Bound states of a waveguide junction with three leads

· ↑ · A → · · ·
· B C D · · · ·
· E F · · · · ·
· · G H I · J ·
· · K L M N O P
Q R S T · · U ·
↓ · V · · · · ·

A to V are unit squares. Each arrow continues its row or column to infinity. With hard walls, bound the eigenvalues λₙ of −∇² below the continuum.

Bounds are rounded outwards (lower ones down, upper ones up). Gaps and binding energies come from the printed numbers.

The leads are 1 wide, so the continuum's edge is π² = 9.869604. Hersch's method gives each shared border its own number p, and adds p∫ψ² over that border to the energy on one side and −p∫ψ² on the other, which changes nothing in total. Each piece then separates into intervals with these Robin coefficients at their ends (∞ at walls), and λ₁ is at least the lowest piece's level. The table gives each interval's two coefficients and its ground state, with rounded constants and coordinates measured within the piece, and adds up the exact levels, each rounded down.

piece | x ends: ground state | y ends: ground state | level ≥
A | (∞, 2.74): sin(2.42x) | (−1.95, ∞): sinh(1.86(1−y)) | 5.84 − 3.45 = 2.39
B | (∞, 0.36): sin(1.77x) | (−1.04, 2.74): sinh(0.864(1−y) + 0.33) | 3.13 − 0.75 = 2.38
C | (−0.36, 1.8): sin(0.727(1−x) + 0.38) | (−0.29, ∞): sin(1.36(1−y)) | 0.52 + 1.85 = 2.37
D | (−1.8, ∞): sinh(1.68(1−x)) | (∞, 1.95): sin(2.28y) | −2.82 + 5.19 = 2.37
E | (∞, −1.53): sinh(1.33x) | (∞, 1.04): sin(2.04y) | −1.77 + 4.16 = 2.39
F | (1.53, ∞): sin(2.18(1−x)) | (−1.45, 0.29): cosh(1.54(1−y) + 0.19) | 4.76 − 2.39 = 2.37
G | (∞, −0.18): sin(1.45x) | (−0.43, 1.45): sin(0.543(1−y) + 0.36) | 2.09 + 0.29 = 2.38
H | (0.18, 0.58): cos(0.826x − 0.21) | (−0.36, ∞): sin(1.30(1−y)) | 0.68 + 1.69 = 2.37
I | (−0.58, ∞): sin(1.08(1−x)) | (−0.55, ∞): sin(1.11(1−y)) | 1.15 + 1.23 = 2.38
J | (∞, ∞): sin(πx) | (−2.76, ∞): sinh(2.74(1−y)) | 9.86 − 7.50 = 2.36
K | (∞, −0.33): sin(1.33x) | (0.23, 0.43): cos(0.786y − 0.28) | 1.76 + 0.61 = 2.37
L | (0.33, 1.16): cos(1.10x − 0.29) | (1.01, 0.36): cos(1.08y − 0.75) | 1.21 + 1.15 = 2.36
M | (−1.16, 2.72): sinh(1.04(1−x) + 0.40) | (∞, 0.55): sin(1.86y) | −1.08 + 3.45 = 2.37
N | (−2.72, 1.25): cosh(2.73(1−x) + 0.49) | (∞, ∞): sin(πy) | −7.45 + 9.86 = 2.41
O | (−1.25, 2.76): sinh(1.15(1−x) + 0.44) | (2.76, 2.76): cos(1.92y − 0.96) | −1.33 + 3.70 = 2.37
P | (−2.76, ∞): sinh(2.74(1−x)) | (∞, ∞): sin(πy) | −7.50 + 9.86 = 2.36
Q | (∞, −1.95): sinh(1.86x) | (2.74, ∞): sin(2.42(1−y)) | −3.45 + 5.84 = 2.39
R | (1.95, −2.73): cosh(2.73x + 0.89) | (∞, ∞): sin(πy) | −7.48 + 9.86 = 2.38
S | (2.73, 0.02): sin(1.18x + 0.41) | (2.76, −0.23): sin(0.997y + 0.35) | 1.39 + 0.99 = 2.38
T | (−0.02, ∞): sin(1.56(1−x)) | (∞, −1.01): sinh(0.173y) | 2.42 − 0.04 = 2.38
U | (∞, ∞): sin(πx) | (∞, −2.76): sinh(2.74y) | 9.86 − 7.50 = 2.36
V | (∞, ∞): sin(πx) | (∞, −2.76): sinh(2.74y) | 9.86 − 7.50 = 2.36

The leads at A, B and Q, with p = −2.74, have π² − 2.74² ≥ 2.36. So λ₁ ≥ 2.36.

Cutting off a lead 1.5 widths down with a Robin wall of coefficient κ leaves a tail that costs at least its threshold minus κ². So λₙ is at least the smaller of that and the cut region's n-th level, which finite elements bound by Lehmann–Goerisch. The same functions, with tails that decay at the rate κ, give upper bounds. Binding is the edge minus the upper bound.

n | κ | lower | upper | binding/edge | gap/binding
1 | 2.698 | 2.58435 | 2.58437 | 73.8% | 0.00027%
2 | 2.365 | 4.27514 | 4.27523 | 56.7% | 0.0016%
3 | 2.211 | 4.97619 | 4.97625 | 49.6% | 0.0012%
4 | 1.869 | 6.37555 | 6.37563 | 35.4% | 0.0023%
5 | 1.8 | 6.62787 | 6.62806 | 32.8% | 0.0059%
6 | 1.223 | 8.37301 | 8.37340 | 15.2% | 0.026%
7 | 1.187 | 8.45879 | 8.45928 | 14.3% | 0.035%
8 | 0.7803 | 9.26010 | 9.26041 | 6.17% | 0.051%
9 | 0.6277 | 9.47495 | 9.47535 | 3.99% | 0.10%

Neumann cuts at the arrows' tails leave level 10 at or above 10.29, so exactly nine levels lie below the edge. The maps give the trial probabilities in percent (uncertified), with the sign of ψ, or ± where both signs matter.

n = 1, with under 1% in the leads:
 ·  ·  · <1  ·  ·  ·  ·
 · <1 <1 <1  ·  ·  ·  ·
 · <1 <1  ·  ·  ·  ·  ·
 ·  ·  8 16  4  · <1  ·
 ·  · 18 34  6 <1 <1 <1
<1 <1  7  7  ·  · <1  ·
 ·  · <1  ·  ·  ·  ·  ·

n = 2, with 1% in the leads:
  ·   ·   ·  <1   ·   ·   ·   ·
  · +24 +27  +1   ·   ·   ·   ·
  · +20 +26   ·   ·   ·   ·   ·
  ·   ·  +1  <1  <1   ·  <1   ·
  ·   ·  <1  <1  <1  <1  <1  <1
 <1  <1  <1  <1   ·   ·  <1   ·
  ·   ·  <1   ·   ·   ·   ·   ·

n = 3, with under 1% in the leads:
  ·   ·   ·  <1   ·   ·   ·   ·
  ·  <1  <1  <1   ·   ·   ·   ·
  ·  <1  <1   ·   ·   ·   ·   ·
  ·   ·  −1 −13 −11   ·  <1   ·
  ·   · +10  ±9 −12  <1  <1  <1
 <1  +2 +29 +11   ·   ·  <1   ·
  ·   ·  +2   ·   ·   ·   ·   ·

n = 4, with under 1% in the leads:
  ·   ·   ·  <1   ·   ·   ·   ·
  ·  −1  −1  <1   ·   ·   ·   ·
  ·  <1  +2   ·   ·   ·   ·   ·
  ·   · +25  ±9  −7   ·  −1   ·
  ·   ·  +9  ±6 −16  −3  −6  −1
 <1  −1  −6  −4   ·   ·  −1   ·
  ·   ·  −1   ·   ·   ·   ·   ·

n = 5, with under 1% in the leads:
  ·   ·   ·  <1   ·   ·   ·   ·
  ·  <1  <1  <1   ·   ·   ·   ·
  ·  <1  <1   ·   ·   ·   ·   ·
  ·   ·  +3  ±1  −1   ·  +7   ·
  ·   ·  +1  ±1  −2  +7 +63  +7
 <1  <1  <1  <1   ·   ·  +7   ·
  ·   ·  <1   ·   ·   ·   ·   ·

n = 6, with 4% in the leads:
  ·   ·   · −10   ·   ·   ·   ·
  ·  <1  −5 −11   ·   ·   ·   ·
  ·  +1  +4   ·   ·   ·   ·   ·
  ·   ·  +6  +3  +4   ·  <1   ·
  ·   ·  ±2 −13  ±1  <1  <1  <1
 +3  +8 +18  −3   ·   ·  <1   ·
  ·   ·  +4   ·   ·   ·   ·   ·

n = 7, with 9% in the leads:
  ·   ·   · +24   ·   ·   ·   ·
  ·  −5  +7 +25   ·   ·   ·   ·
  ·  −3  ±1   ·   ·   ·   ·   ·
  ·   ·  +2  +2  +1   ·  <1   ·
  ·   ·  ±1  −5  <1  <1  <1  <1
 +1  +4  +7  −2   ·   ·  <1   ·
  ·   ·  +1   ·   ·   ·   ·   ·

n = 8, with 25% in the leads:
  ·   ·   ·  <1   ·   ·   ·   ·
  · +16  ±2  <1   ·   ·   ·   ·
  ·  ±2 −15   ·   ·   ·   ·   ·
  ·   ·  −3  +1  <1   ·  <1   ·
  ·   ·  +1  ±1  −2  <1  <1  <1
+22  +8  ±1  −1   ·   ·  <1   ·
  ·   ·  <1   ·   ·   ·   ·   ·

n = 9, with 30% in the leads:
  ·   ·   ·  <1   ·   ·   ·   ·
  · −12  ±1  <1   ·   ·   ·   ·
  ·  +2  +9   ·   ·   ·   ·   ·
  ·   ·  ±1  −4  −1   ·  <1   ·
  ·   ·  ±1  +5  +1  <1  <1  <1
+21  +4  −5  +2   ·   ·  <1   ·
  ·   ·  −1   ·   ·   ·   ·   ·